Ising model on the tetragonal lattice of chains, with J₁, J₂, J₃, J₃′, J₅ and J₅′

The infinite tetragonal lattice of chains consists of the integer points (x, y, z), with metric R² = 3x² + 3y² + z². Each site has a spin σ = ±1, and H = Σ J σᵢσⱼ, counting each pair once, with couplings labelled by symmetry class.

class | R² | example | pairs per site
1 | 1 | (0,0,0) to (0,0,1) | 1
2 | 3 | (0,0,0) to (1,0,0) | 2
3 | 4 | (0,0,0) to (1,0,1), Δz = ±1 | 4
3′ | 4 | (0,0,0) to (0,0,2), Δz = ±2 | 1
5 | 7 | (0,0,0) to (1,0,2), Δz = ±2 | 4
5′ | 7 | (0,0,0) to (1,1,1), Δz = ±1 | 4

Bound the ground-state energy per site, E₀, for (J₁, J₂, J₃, J₃′, J₅, J₅′) = (3, 1, 1, 1, −1, −1), (−6, 1, −2, 1, −1, 2), (3, −2, −1, −1, 1, −1), (3, −1, 1, 1, 1, −1) and (12, 2, 3, 5, 2, 1).

With spatial averages C = ⟨σᵢσⱼ⟩, the energy per site is E = J₁C₁ + 2J₂C₂ + 4J₃C₃ + J₃′C₃′ + 4J₅C₅ + 4J₅′C₅′. An inequality that holds in every state of a small cluster can be averaged over all the cluster's symmetry images. That makes it a linear constraint on these moments in any configuration, periodic or not. Below, a, b, c, … are the values on a cluster's sites, in order, and brackets give the classes of their pairs. Each step adds a constraint that the last optimum violates, and minimizes E again. The steps were picked from a wider search, with the final certificate known.

For (3, 1, 1, 1, −1, −1), E = 3C₁ + 2C₂ + 4C₃ + C₃′ − 4C₅ − 4C₅′. Term by term, E ≥ −18 at the moments (C₁, C₂, C₃, C₃′, C₅, C₅′) = (−1, −1, −1, −1, 1, 1).
On the triangle a (0,0,0), b (0,1,1), c (1,0,2) [ab in class 3; ac in 5; bc in 5′], ⟨(a+b−c)²⟩ = 3 + 2C₃ − 2C₅ − 2C₅′ ≥ 1, as the sum is odd, so L₁ = 1 + C₃ − C₅ − C₅′ ≥ 0. It was −2 at the last optimum; now linear programming gives E ≥ −10 at (−1, −1, −1, −1, 1, −1).
On the straight row a (0,0,0), b (0,0,1), c (0,0,2) [ab, bc in 1; ac in 3′], (a+b+c)² ≥ 1 gives L₂ = 1 + 2C₁ + C₃′ ≥ 0. It was −2; now E ≥ −8 at (−1, −1, −1, 1, 1, −1).
On (0,0,0), (1,0,0), (0,0,1) [ac in 1; ab in 2; bc in 3], (a+b+c)² ≥ 1 gives L₃ = 1 + C₁ + C₂ + C₃ ≥ 0. It was −2, but (−1, −1, 1, 1, 1, 1) still reaches −8.
On (0,0,0), (0,1,0), (1,0,1) [ab in 2; ac in 3; bc in 5′], (a+b−c)² ≥ 1 gives L₄ = 1 + C₂ − C₃ − C₅′ ≥ 0. It was −2; now E ≥ −7 at (0, −1, 0, −1, 1, 0).
The certificate is E + 7 = (7/2)L₁ + L₂ + L₃ + (1/2)L₄ + (1/2)(1 + C₂) + (1/2)(1 − C₅), in which no term is negative. From above, a search of periodic cells suggests σ = −1 only where 2x + 2y + z ≡ 0, 1 mod 4 (4-site cell). Per cell 2 of 4, 8 of 8, 8 of 16, 4 of 4, 0 of 16 and 8 of 16 pairs are antiparallel, which matches the optimum, so E₀ = −7.
Relative to the ordering energy (a uniformly random configuration’s energy minus this one’s), 7, the gap went 157%, 43%, 14%, 14%, 0, and dropping one constraint reopens it to 86% (L₁), 24% (L₂), 14% (L₃) or 14% (L₄). For general couplings the multipliers are (4J₃ + 2J₃′ − J₁ − 4J₅′)/2 on L₁, J₃′ on L₂, J₁ − 2J₃′ on L₃, (J₁ − 4J₃ − 2J₃′ − 4J₅′)/2 on L₄, (4J₂ + 4J₃ + 6J₃′ + 4J₅′ − 3J₁)/2 on (1 + C₂) and (J₁ − 4J₃ − 2J₃′ − 8J₅ + 4J₅′)/2 on (1 − C₅). Varying J₃′ alone, the proof holds for 5/6 ≤ J₃′ ≤ 3/2.

For (−6, 1, −2, 1, −1, 2), E = −6C₁ + 2C₂ − 8C₃ + C₃′ − 4C₅ + 8C₅′. With L₁ to L₄, E ≥ −29 at (1, −1, 1, −1, 1, −1).
On the sites of L₁, (b+c−a)² ≥ 1 gives L₅ = 1 − C₃ − C₅ + C₅′ ≥ 0. It was −2; now E ≥ −21 at (1, −1, 1, −1, −1, −1).
On (0,0,0), (0,0,1), (1,0,2) [ab in 1; bc in 3; ac in 5], (a−b+c)² ≥ 1 gives L₆ = 1 − C₁ − C₃ + C₅ ≥ 0. It was −2; now E ≥ −17 at (1, −1, 0, −1, 0, −1).
On the sites of L₃, (a+b−c)² ≥ 1 gives L₇ = 1 − C₁ + C₂ − C₃ ≥ 0. It was −1; now E ≥ −15 at (1, 0, 0, −1, 0, −1).
On (0,0,0), (1,1,1), (0,0,2) [ac in 3′; ab, bc in 5′], (a+b+c)² ≥ 1 gives L₈ = 1 + C₃′ + 2C₅′ ≥ 0. It was −2; now E ≥ −13 at (1, 0, 0, 1, 0, −1).
The certificate is E + 13 = 5L₅ + L₆ + 2L₇ + (3/2)L₈ + 3(1 − C₁) + (1/2)(1 − C₃′). Take σ = −1 only where y ≡ 0 mod 2 (2-site cell). Per cell 0 of 2, 2 of 4, 4 of 8, 0 of 2, 4 of 8 and 8 of 8 pairs are antiparallel, which matches the optimum, so E₀ = −13.
Relative to the ordering energy, 13, the gap went 123%, 62%, 31%, 15%, 0, and dropping one constraint reopens it to 77% (L₅), 15% (L₆), 15% (L₇) or 15% (L₈). As C₃ = −(1/2)L₅ − (1/2)L₆ + (1/4)L₈ + (1/2)(1 − C₁) + (1/4)(1 − C₃′), any configuration within ε of E₀ has −(1/2)ε ≤ C₃ ≤ (1/2)ε.

For (3, −2, −1, −1, 1, −1), E = 3C₁ − 4C₂ − 4C₃ − C₃′ + 4C₅ − 4C₅′. With L₁ to L₈, E ≥ −20 at (−1, 1, 1, 1, −1, 1).
On the sites of L₁, (a−b+c)² ≥ 1 gives L₉ = 1 − C₃ + C₅ − C₅′ ≥ 0. It was −2; now E ≥ −12 at (−1, 1, 1, 1, −1, −1).
On (0,0,0), (1,0,0), (0,0,2) [ab in 2; ac in 3′; bc in 5], (b+c−a)² ≥ 1 gives L₁₀ = 1 − C₂ − C₃′ + C₅ ≥ 0. It was −2, but (−1, 1, 1, 1, 1, 1) still reaches −12.
On the sites of L₃, (a−b+c)² ≥ 1 gives L₁₁ = 1 + C₁ − C₂ − C₃ ≥ 0. It was −2; now E ≥ −26/3 at (−1/3, 1, −1/3, −1/3, −1/3, 1).
On the sites of L₄, (a−b+c)² ≥ 1 gives L₁₂ = 1 − C₂ + C₃ − C₅′ ≥ 0. It was −4/3; now E ≥ −8 at (−1, 0, 0, 1, 0, 1).
The certificate is E + 8 = (1/2)L₂ + (5/2)L₉ + (3/2)L₁₀ + 2L₁₁ + (1/2)L₁₂ + (1 − C₅′). Take σ = −1 only where y + z ≡ 0 mod 2 (2-site cell). Per cell 2 of 2, 2 of 4, 4 of 8, 0 of 2, 4 of 8 and 0 of 8 pairs are antiparallel, which matches the optimum, so E₀ = −8.
Relative to the ordering energy, 8, the gap went 150%, 50%, 50%, 8.3%, 0, and dropping one constraint reopens it to 42% (L₉), 17% (L₁₀), 50% (L₁₁) or 8.3% (L₁₂). Dropping just L₂ costs nothing. The simpler choice of σ = +1 everywhere has moments (1, 1, 1, 1, 1, 1), so the certificate's nonzero term is L₂ = 4, and it lies (1/2)·4 = 2 above the lower bound.

For (3, −1, 1, 1, 1, −1), E = 3C₁ − 2C₂ + 4C₃ + C₃′ + 4C₅ − 4C₅′. With L₁ to L₁₂, E ≥ −29/3 at (0, −1/3, −2/3, −1, −1, 2/3).
On the sites of L₆, (a+b+c)² ≥ 1 gives L₁₃ = 1 + C₁ + C₃ + C₅ ≥ 0. It was −2/3; now E ≥ −8 at (0, −1/2, −1/2, −1, −1/2, 1).
On the sites of L₈, (a−b+c)² ≥ 1 gives L₁₄ = 1 + C₃′ − 2C₅′ ≥ 0. It was −2; now E ≥ −7 at (0, 1, 0, −1, −1, 0).
The certificate is E + 7 = (1/4)L₂ + (1/2)L₉ + 2L₁₂ + (5/2)L₁₃ + (3/4)L₁₄ + (1 + C₅). Take σ = −1 only where z ≡ 0, 1 mod 4 (4-site cell). Per cell 2 of 4, 0 of 8, 8 of 16, 4 of 4, 16 of 16 and 8 of 16 pairs are antiparallel, which matches the optimum, so E₀ = −7.
Relative to the ordering energy, 7, the gap went 38%, 14%, 0, and dropping one constraint reopens it to 14% (L₁₂), 36% (L₁₃) or 14% (L₁₄). Dropping just L₂ or L₉ costs nothing. For general couplings the multipliers are (J₁ − 4J₂ − 4J₃ + 2J₃′ + 4J₅′)/4 on L₂, (J₁ − 4J₃ − 2J₃′ − 4J₅′)/2 on L₉, −2J₂ on L₁₂, (J₁ + 4J₂ + 4J₃ − 2J₃′ − 4J₅′)/2 on L₁₃, (4J₂ + 4J₃ + 2J₃′ − J₁ − 4J₅′)/4 on L₁₄ and 2J₃′ + 4J₅ + 4J₅′ − J₁ − 2J₂ on (1 + C₅). Varying J₅′ alone, the proof holds for −5/4 ≤ J₅′ ≤ −3/4. Below −5/4 the structure is beaten by σ = −1 only where x + y ≡ 0 mod 2 (2-site cell), with moments (1, −1, −1, 1, −1, 1).

For (12, 2, 3, 5, 2, 1), E = 12C₁ + 4C₂ + 12C₃ + 5C₃′ + 8C₅ + 4C₅′. With L₁ to L₁₄, E ≥ −17 at (0, −1, 0, −1, −1, 0).
On the sites of L₁₀, (a+b+c)² ≥ 1 gives L₁₅ = 1 + C₂ + C₃′ + C₅ ≥ 0. It was −2, but (0, 0, −1, −1, 0, 0) still reaches −17.
On (0,0,0), (1,0,1), (0,0,2) [ab, bc in 3; ac in 3′], (a+b+c)² ≥ 1 gives L₁₆ = 1 + 2C₃ + C₃′ ≥ 0. It was −2; now E ≥ −15 at (−1/3, −1/3, −1/3, −1/3, −1/3, −1/3).
On a (0,0,0), b (1,0,0), c (0,0,1), d (1,0,1), e (0,0,2) [ac, bd, ce in 1; ab, cd in 2; ad, bc, de in 3; ae in 3′; be in 5], ⟨(a+b+c+d+e)²⟩ = 5 + 6C₁ + 4C₂ + 6C₃ + 2C₃′ + 2C₅ ≥ 1, so L₁₇ = 2 + 3C₁ + 2C₂ + 3C₃ + C₃′ + C₅ ≥ 0. It was −4/3; now E ≥ −63/5 at (−1/5, 1/5, −1/5, −3/5, −3/5, −1/5).
On a (0,0,0), b (1,0,0), c (0,0,1), d (0,0,2), e (1,0,2) [ac, cd in 1; ab, de in 2; bc, ce in 3; ad, be in 3′; ae, bd in 5], ⟨(a+b+c+d+e)²⟩ = 5 + 4C₁ + 4C₂ + 4C₃ + 4C₃′ + 4C₅ ≥ 1, so L₁₈ = 1 + C₁ + C₂ + C₃ + C₃′ + C₅ ≥ 0. It was −2/5; now E ≥ −37/3 at (−1/3, 1/3, −1/3, −1/3, −1/3, −1/3).
The certificate is E + 37/3 = (1/3)L₂ + 2L₈ + (17/3)L₁₃ + (1/3)L₁₆ + (5/3)L₁₇ + (2/3)L₁₈. Take σ = −1 only where 3x + 3y + z ≡ 0, 1, 3 mod 6 (6-site cell). Per cell 4 of 6, 4 of 12, 16 of 24, 4 of 6, 16 of 24 and 16 of 24 pairs are antiparallel, which matches the optimum, so E₀ = −37/3.
Relative to the ordering energy, 37/3, the gap went 38%, 38%, 22%, 2.2%, 0, and dropping one constraint reopens it to 2.2% (L₂), 22% (L₈), 18% (L₁₃), 2.2% (L₁₆), 14% (L₁₇) or 2.2% (L₁₈). The simpler choice of σ = −1 only where x + y + z ≡ 0 mod 2 (2-site cell) has moments (−1, −1, 1, 1, −1, −1), so the certificate's nonzero term is L₁₆ = 4, and it lies (1/3)·4 = 4/3 above the lower bound.

The searches whose results were kept took 0.02 s, with candidate clusters and inequalities already listed.